A band-filling lower bound for the Hubbard model on the square bilayer at n = 5/6

Spin-½ electrons move on an infinite two-dimensional lattice with sites A and B in each cell. Each cell's bonds, with the far end's cell offset in brackets, are of two types:
  α: A–A(1,0), B–B(1,0), A–A(0,1), B–B(0,1), with t = 1
  β (between the layers): A–B, with t = 1.5
Each site has five bonds.

  H = −Σ_bonds t T_ij + Σ_sites U d_i,

with T_ij = Σ_σ (c†_iσ c_jσ + h.c.), n_i = n_i↑ + n_i↓ and d_i = n_i↑ n_i↓. Here U = 12. There are n = 5/6 electrons per site, or 5/3 per cell, and e is the ground-state energy per site. How well does Pauli's principle for the Hubbard operators bound e?

Bounds are rounded outwards (lower ones down, upper ones up). Gaps and percentages come from the printed numbers.

All sites are equivalent, so a ground state averaged over lattice symmetries and spin rotations has ⟨n_iσ⟩ = 5/12. Split c_σ into ξ_σ = c_σ(1 − n_−σ) and η_σ = c_σ n_−σ. Their mean anticommutators are 7/12 and 5/12, with no cross term. On a site Σ_σ η†η = 2d and ξ†η = 0, so for any μ and λ, H − μN is a quadratic form in (ξ, η). Each level ε of the hopping matrix gives it the block [[ε − μ, ε − λ], [ε − λ, ε − μ + 6]]. Since 0 ≤ A†A ≤ {A, A†} for any sum A of these operators, the matching block of occupations lies between 0 and diag(7/12, 5/12). Its least energy f is the sum of the negative eigenvalues of that diagonal matrix times the form's block. They solve E² − τE + D = 0, with τ the product's trace and D its determinant. With both spins,
  e ≥ (5/6)μ + 2 avg f(ε),
where avg is the mean over the levels.

At wave vector k the levels solve ε² + (4 cos k₁ + 4 cos k₂)ε + 1.75 + 2 cos 2k₁ + 4 cos(k₁ + k₂) + 4 cos(k₁ − k₂) + 2 cos 2k₂ = 0. Let w sum the products of t over the walks of j steps from A to each site. By j:
    1: 1.5 on B; 1 on A(−1,0), A(0,−1), A(0,1), A(1,0). Σw² = 6.25.
    2: 6.25 on A; 3 on B(−1,0), B(0,−1), B(0,1), B(1,0); 2 on A(−1,−1), A(−1,1), A(1,−1), A(1,1); 1 on A(−2,0), A(0,−2), A(0,2), A(2,0). Σw² = 95.0625.
    3: 21.375 on B; 15.75 on 4 sites; 9 on 4 sites; 4.5 on 4 sites; 3 on 8 sites; 1 on 4 sites. Σw² ≈ 1930.1.
    4: 95.0625 on A; 67.5 on 4 sites; 51 on 4 sites; 29.5 on 4 sites; 18 on 8 sites; 6 on 8 sites; 4 on 8 sites; 1 on 4 sites. Σw² ≈ 44159.
The moment M_j = avg ε^j is (−1)^j w at the start, and M_2j = Σw². So M_2 = 6.25, M_4 = 95.0625, M_6 ≈ 1930.1 and M_8 ≈ 44159, and odd ones vanish. Numbers marked ≈ are rounded from exact fractions, which the later steps use.

A site's |t| add up to 5.5, so x = ε/5.5 lies in [−1, 1], and any polynomial p(x) ≤ f there gives a bound. It suffices that p ≤ 0, p ≤ τ and p² − τp + D ≥ 0, which exact root isolation confirms. The mean of x^j is M_j/5.5^j, shown rounded where it is long.
  μ = 0.8, λ = −1: τ = ε + 1.7, D = (7/12)ε − 301/240, p = −2.313x² + 2.301x − 0.573, and 2/3 + 2(−0.573 − 2.313 × 25/121) gives e ≥ −1.4352.
  μ = 0.7, λ = −1.1: τ = ε + 1.8, D = (7/12)ε − 287/240, p = 0.741x⁴ + 0.148x³ − 2.545x² + 2.176x − 0.521, and 7/12 + 2(−0.521 − 2.545 × 25/121 + 0.741 × 0.10389) gives e ≥ −1.3564.
  μ = 0.7, λ = −1: τ = ε + 1.8, D = (91/144)ε − 1099/960, p = −0.375x⁶ + 0.086x⁵ + 1.319x⁴ + 0.041x³ − 2.793x² + 2.221x − 0.5, and 7/12 + 2(−0.5 − 2.793 × 25/121 + 1.319 × 0.10389 − 0.375 × 0.069729) gives e ≥ −1.3491.
For the last, with each entry rounded from its exact value:
ε | τ | D | roots | f | p
−5.5 | −3.700 | −4.620 | −4.686, 0.986 | −4.686 | −4.697
−4.125 | −2.325 | −3.752 | −3.421, 1.096 | −3.421 | −3.424
−2.75 | −0.950 | −2.883 | −2.238, 1.288 | −2.238 | −2.240
−1.375 | 0.425 | −2.014 | −1.222, 1.647 | −1.222 | −1.225
0 | 1.800 | −1.145 | −0.498, 2.298 | −0.498 | −0.500
1.375 | 3.175 | −0.276 | −0.085, 3.260 | −0.085 | −0.114
2.75 | 4.550 | 0.593 | 0.134, 4.416 | 0 | −0.003
4.125 | 5.925 | 1.462 | 0.258, 5.667 | 0 | −0.017
5.5 | 7.300 | 2.331 | 0.335, 6.965 | 0 | −0.001

Upper bounds come from trial states. Uncorrelated sites, filled at random so as to minimize just the on-site terms, have energy 0. A Hartree–Fock state in a tripled cell (local spins up to 0.45, a net spin of 0.11 per site, densities that differ by up to 0.29 on equivalent sites) gives e ≤ −0.7146. Separate strips holding 4/5 of the bonds, in matrix-product states of bond dimension 120, give e ≤ −0.8730. A gap is the distance from a lower bound to −0.8730, relative to the energy 0.8730 gained over the uncorrelated sites.

Higher degrees use longer walks:
highest degree allowed | μ | λ | lower bound | gap | seconds
2 | 0.8 | −1 | −1.4352 | 64% | 0.3
4 | 0.7 | −1.1 | −1.3564 | 55% | 0.2
6 | 0.7 | −1 | −1.3491 | 55% | 0.2
8 | 0.69 | −0.97 | −1.3427 | 54% | 0.3
12 | 0.66 | −0.98 | −1.3375 | 53% | 0.4
16 | 0.69 | −0.97 | −1.3332 | 53% | 0.5
24 | 0.68 | −0.96 | −1.3304 | 52% | 0.8

Bounding the two parts of H separately gives −2.0233 for the free band (at degree 24) and 0 for the on-site term, a gap of 132%. The table's last row closes 60% of that. With λ = μ, so that no multiple of ξ†η = 0 is added to H − μ Σ c†c, degree 24 gives −1.6050 in place of −1.3304.

Anderson's bound instead spreads one cell of H − μN over equivalent terms of an operator h on the sites A01 A10 A11 B11 A12 A21, numbered from 1, and takes its lowest level over all particle numbers. Sites are named by position, so B10 is site B of cell (1,0). The best weights, at μ = 2.48, round to
  h = −4(T_13 + T_23 + T_35 + T_36)/4 − 1.5 T_34 + 3.36(d_1 + d_2 + d_5 + d_6)/4 + 17.5 d_3 + 3.14 d_4 − 0.53(n_1 + n_2 + n_5 + n_6)/4 − 3.88 n_3 − 0.55 n_4.
With 0, 1, 2, … electrons the lowest levels are about 0.00, −5.16, −6.81, −6.96, −7.04, −7.098, −7.096, −6.44, −5.77, −5.11, −3.73, −0.03, 14.08. The proved minimum gives e ≥ [−7.0983 + 2.48 × 5/3]/2 ≥ −1.4825. A separate certificate, not shown, has less rounded coefficients, and its own minimum over all particle numbers gives −1.4824.
Below, U varies, and new upper bounds are from mean-field states.
U | separate parts | degree 24 | cluster | upper bound
3 | −2.0233 | −1.6724 | −2.0439 | −1.4860
6 | −2.0233 | −1.5008 | −1.7771 | −1.0498
12 | −2.0233 | −1.3304 | −1.4824 | −0.8730
24 | −2.0233 | −1.1963 | −1.2534 | −0.6254
48 | −2.0233 | −1.1099 | −1.1089 | −0.6254
The cluster beats the degree-24 bound at U = 48.

Result: −1.3304 ≤ e ≤ −0.8730, a gap of 52%. The lower bound comes from band filling at degree 24, by a separate certificate that is not shown. The best mean-field energy found, −0.7146, is too high by 0.1584 to 0.6158.